Cluster expansion of a lattice gas on the chain: how to share the energy among clusters

The infinite chain has a site at every integer x, and R is the distance between two sites. Each site has an occupation n = 0 or 1, and H = Σ V nᵢnⱼ + Σ W nᵢnⱼnₖ − Σ μ nᵢ, counting each pair once, with couplings labelled by symmetry class. W acts on every image of the straight row 0, 1, 2 (1 per site).

class | R² | example | pairs per site
1 | 1 | 0 to 1 | 1
2 | 4 | 0 to 2 | 1

Bound the ground-state energy per site, E₀, for (V₁, V₂, W, μ) = (3, −1, 1, 6), (3, 1, 1, 7) and (10, 3, 1, 7).

With spatial averages θ = ⟨n⟩, P = ⟨nᵢnⱼ⟩ and T = ⟨nᵢnⱼnₖ⟩, the energy per site is E = V₁P₁ + V₂P₂ + WT − μθ. If a cluster's energy ε averages to E over its symmetry images, then E₀ ≥ min ε. Equal shares divide each coefficient by the number of such terms in the cluster. Optimized shares, from a linear program, move weight between terms that are congruent under the lattice's symmetries. Consistent marginals also allow differences of congruent products that are not in H, which average to zero too. Every bound is checked exactly on all states. The clusters need not be nested, and a site's letter also stands for its value.

sites | cluster | terms in θ, P₁, P₂, T | states up to symmetry
4 | a at −1, b at 0, c at 1, d at 2 | 4, 3, 2, 2 | 10
5 | a at −1, b at 0, c at 1, d at 2, e at 3 | 5, 4, 3, 3 | 20
7 | a at −2, b at −1, c at 0, d at 1, e at 2, f at 3, g at 4 | 7, 6, 5, 5 | 72
8 | a at −3, b at −2, c at −1, d at 0, e at 1, f at 2, g at 3, k at 4 | 8, 7, 6, 6 | 136
11 | a at −4, b at −3, c at −2, d at −1, e at 0, f at 1, g at 2, k at 3, l at 4, m at 5, o at 6 | 11, 10, 9, 9 | 1056

The 4-site cluster can be checked by hand. The table below lists its states up to symmetry, with their sums of the terms in θ, P₁, P₂, T, and their energies.
For (3, −1, 1, 6), equal shares for (θ, P₁, P₂, T) are (−3/2, 1, −1/2, 1/2), which gives ε₁ ≥ −4. Adding (1/2)(a + d) − (1/2)(b + c), which averages to 0, gives ε₁′ ≥ −7/2.
For (3, 1, 1, 7), equal shares are (−7/4, 1, 1/2, 1/2), which gives ε₂ ≥ −15/4. Adding (5/12)(a + d) − (5/12)(b + c), which averages to 0, gives ε₂′ ≥ −10/3.
For (10, 3, 1, 7), equal shares are (−7/4, 10/3, 3/2, 1/2), which gives ε₃ ≥ −7/2. Adding (7/12)(a + d) − (7/12)(b + c), which averages to 0, gives ε₃′ ≥ −7/3.

abcd | sums of its terms | 2ε₁ | 2ε₁′ | 4ε₂ | 6ε₂′ | 12ε₃ | 6ε₃′
0000 | 0, 0, 0, 0 | 0 | 0 | 0 | 0 | 0 | 0
0001 | 1, 0, 0, 0 | −3 | −2 | −7 | −8 | −21 | −7
0010 | 1, 0, 0, 0 | −3 | −4 | −7 | −13 | −21 | −14
0011 | 2, 1, 0, 0 | −4 | −4 | −10 | −15 | −2 | −1
0101 | 2, 0, 1, 0 | −7 | −7 | −12 | −18 | −24 | −12
0110 | 2, 1, 0, 0 | −4 | −6 | −10 | −20 | −2 | −8
0111 | 3, 2, 1, 1 | −5 | −6 | −9 | −16 | 41 | 17
1001 | 2, 0, 0, 0 | −6 | −4 | −14 | −16 | −42 | −14
1011 | 3, 1, 1, 0 | −8 | −7 | −15 | −20 | −5 | 1
1111 | 4, 3, 2, 2 | −6 | −6 | −8 | −12 | 84 | 42

For (3, −1, 1, 6), take particles only where x ≡ 0 mod 2 (2-site cell). Its moments (θ, P₁, P₂, T) are (1/2, 0, 1/2, 0), so E₀ ≤ −7/2. The table gives a lowest state of each cluster under equal shares, and its lower bounds. Gaps, in brackets, are relative to the ordering energy (a uniformly random configuration’s energy minus this one’s), −19/8 + 7/2 = 9/8. Consistent marginals gain nothing over optimized shares on these clusters.

sites | lowest state | equal | optimized
4 | 1011 | −4 (44%) | −7/2
5 | 10101 | −64/15 (68%) | −7/2
7 | 1010101 | −141/35 (47%) | −7/2
8 | 10101011 | −107/28 (29%) | −7/2
11 | 10101010101 | −379/99 (29%) | −7/2

So E₀ = −7/2. On 4 sites equal shares pick 1011, which, averaged over the cluster's symmetries, gives ⟨b⟩ = 1/2 but ⟨a⟩ = 1, although these are congruent.

For (3, 1, 1, 7), take vacancies only where x ≡ 0 mod 3 (3-site cell). Its moments are (2/3, 1/3, 1/3, 0), so E₀ ≤ −10/3. Gaps, in brackets, are relative to the ordering energy, −19/8 + 10/3 = 23/24. Consistent marginals gain nothing over optimized shares on these clusters.

sites | lowest state | equal | optimized
4 | 1011 | −15/4 (43%) | −10/3
5 | 11011 | −113/30 (45%) | −10/3
7 | 1011011 | −18/5 (28%) | −10/3
8 | 11011011 | −305/84 (31%) | −10/3
11 | 11011011011 | −587/165 (23%) | −10/3

So E₀ = −10/3.

For (10, 3, 1, 7), take particles only where x ≡ 0 mod 3 (3-site cell). Its moments are (1/3, 0, 0, 0), so E₀ ≤ −7/3. Gaps, in brackets, are relative to the ordering energy, −1/8 + 7/3 = 53/24. Consistent marginals gain nothing over optimized shares on these clusters.

sites | lowest state | equal | optimized
4 | 1001 | −7/2 (53%) | −7/3
5 | 01001 | −14/5 (21%) | −7/3
7 | 1001001 | −3 (30%) | −7/3
8 | 01001001 | −21/8 (13%) | −7/3
11 | 01001001001 | −28/11 (9.6%) | −7/3

So E₀ = −7/3.

The linear programs for the two largest clusters took 0.07 s on 8 sites and 0.8 s on 11 sites.